Closed-form bounds for a C₁₂H₁₂ non-Kekulé diradical with one hexagon in the Hubbard model

The molecule is C₁₂H₁₂, with the SMILES [CH2]C(=C)C1=CC(=C)C(=C)C([CH2])=C1. Its 12 carbons, numbered in that order, have one π orbital each, and the 12 bonds are 1–2–3, 4–5–6–7, 8–9, 10–11, 2–4, 4–12, 6–8, 8–10 and 10–12. The Hamiltonian is H = −t Σ hᵢⱼ + U Σ nᵢ↑nᵢ↓, where hᵢⱼ = Σσ (c†ᵢσ cⱼσ + h.c.) hops along a bond. Here t = 1 and U = 2.4, so energies are in units of t.

We bracket E₀, the lowest energy of this finite lattice model with 12 π electrons, from the bond graph and its spectrum. Working figures are rounded, while bounds come from interval arithmetic.

Bounds are rounded outwards (lower ones down, upper ones up), and working figures to the nearest. Gaps and percentages come from the printed bounds, and a percentage after “at least” is rounded down.

The graph is bipartite, with the six atoms 1, 3, 4, 6, 9 and 10 on one sublattice and six on the other, so by Lieb's theorem the ground state has spin 0. Its adjacency matrix A has two zero eigenvalues, and the others are ±x, where y = x² solves y⁵ − 12y⁴ + 49y³ − 82y² + 52y − 8 = 0. So x = 2.3429, 1.8136, 1.4142, 1 and 0.4707. Dropping the repulsion gives E₀ ≥ −2Σx ≥ −14.083.

Langer and Mattis's bound splits H − 7.2 by spin, into two copies of Tσ + 0.6Σsᵢ(nᵢσ − ½), where Tσ is one spin's hopping and sᵢ = 2nᵢ,−σ − 1 = ±1 is conserved. With s the diagonal matrix of those signs, each is at least −½tr√(A² + 0.36 − 0.6(As + sA)). Changing sign on one sublattice reverses only the last term, so by concavity it can be dropped:
E₀ ≥ 7.2 − tr√(A² + 0.36) ≈ 7.2 − 2(2.4185 + 1.9103 + 1.5362 + 1.1662 + 0.7626) − 2×0.6 = −9.5876, and the certified bound is E₀ ≥ −9.588.

Counting closed walks avoids the eigenvalues. From tr A² = 24, Jensen's inequality gives E₀ ≥ 7.2 − 12√(2 + 0.36) ≥ −11.235. The graph has 12 bonds, 17 two-bond paths, 20 three-bond paths, five three-armed stars and one 6-cycle, so tr A⁴ = 2×12 + 4×17 = 92 and tr A⁶ = 2×12 + 12×17 + 6×20 + 12×5 + 12×1 = 420. The Gauss rule with these moments of y = x² has nodes at the roots of 33y² − 177y + 101, 0.6492 and 4.7144, with weights 8.0126 and 3.9874. It can only overestimate √(y + 0.36), whose fourth derivative is negative, so E₀ ≥ −9.832, which recovers 85% of the 1.647 that Jensen lost.

For upper bounds, let the two spins fill the negative levels of −A with opposite staggered potentials ±Δ. At Δ = 0.7, with ω = √(x² + Δ²), each eigenvalue ±x contributes −x²/ω to the hopping energy and Δ/ω to the total staggered moment.

x | eigenvalues | ω | x²/ω | Δ/ω
2.3429 | 2 | 2.4452 | 2.2449 | 0.2863
1.8136 | 2 | 1.9440 | 1.6919 | 0.3601
1.4142 | 2 | 1.5780 | 1.2674 | 0.4436
1.0000 | 2 | 1.2207 | 0.8192 | 0.5734
0.4707 | 2 | 0.8435 | 0.2627 | 0.8299
0.0000 | 2 | 0.7000 | 0.0000 | 1.0000

The hopping energy is −12.5722, and the moment per atom is m = 0.58222. Each atom's double occupancy is (1 − mᵢ²)/4, and uneven moments only lower the total, so this spin-density wave's repulsion is at most 7.2(1 − m²) ≈ 4.7593, and E₀ ≤ −7.812. A self-consistent unrestricted determinant reaches −7.975, with |n↑ − n↓| = 0.75 (1, 3), 0.74 (7, 11), 0.71 (9), 0.52 (5, 12), 0.39 (8), 0.38 (2), 0.37 (4) and 0.36 (6, 10) on the atoms in brackets.

A product of singlets puts the six-electron ground state on the hexagon {4, 5, 6, 8, 10, 12} (at most −4.9928) and the two-electron one on 2–3 (1.2 − √5.44 = −1.1324), and leaves one electron on each of atoms 1, 7, 9 and 11. The other five bonds average to zero, so E₀ ≤ −6.125.

With the unrestricted determinant, −9.588 ≤ E₀ ≤ −7.975, a gap of 20% of that state's binding energy from separate atoms. A Lanczos vector over 853,776 determinants reaches −8.759, so at least 48% of that gap is on the upper side. Redoing the closed-form constructions at other U gives:

U | E₀ ≥ | ≤ spin-density wave | ≤ product of singlets | gap to the best of these
0.5 | −12.908 | −12.634 | −9.040 | 2.2%
1 | −11.874 | −11.217 | −8.162 | 5.9%
2 | −10.164 | −8.663 | −6.645 | 17%
4 | −7.740 | −5.411 | −4.497 | 43%
8 | −5.042 | −2.917 | −2.520 | 73%
16 | −2.842 | −1.489 | −1.306 | 91%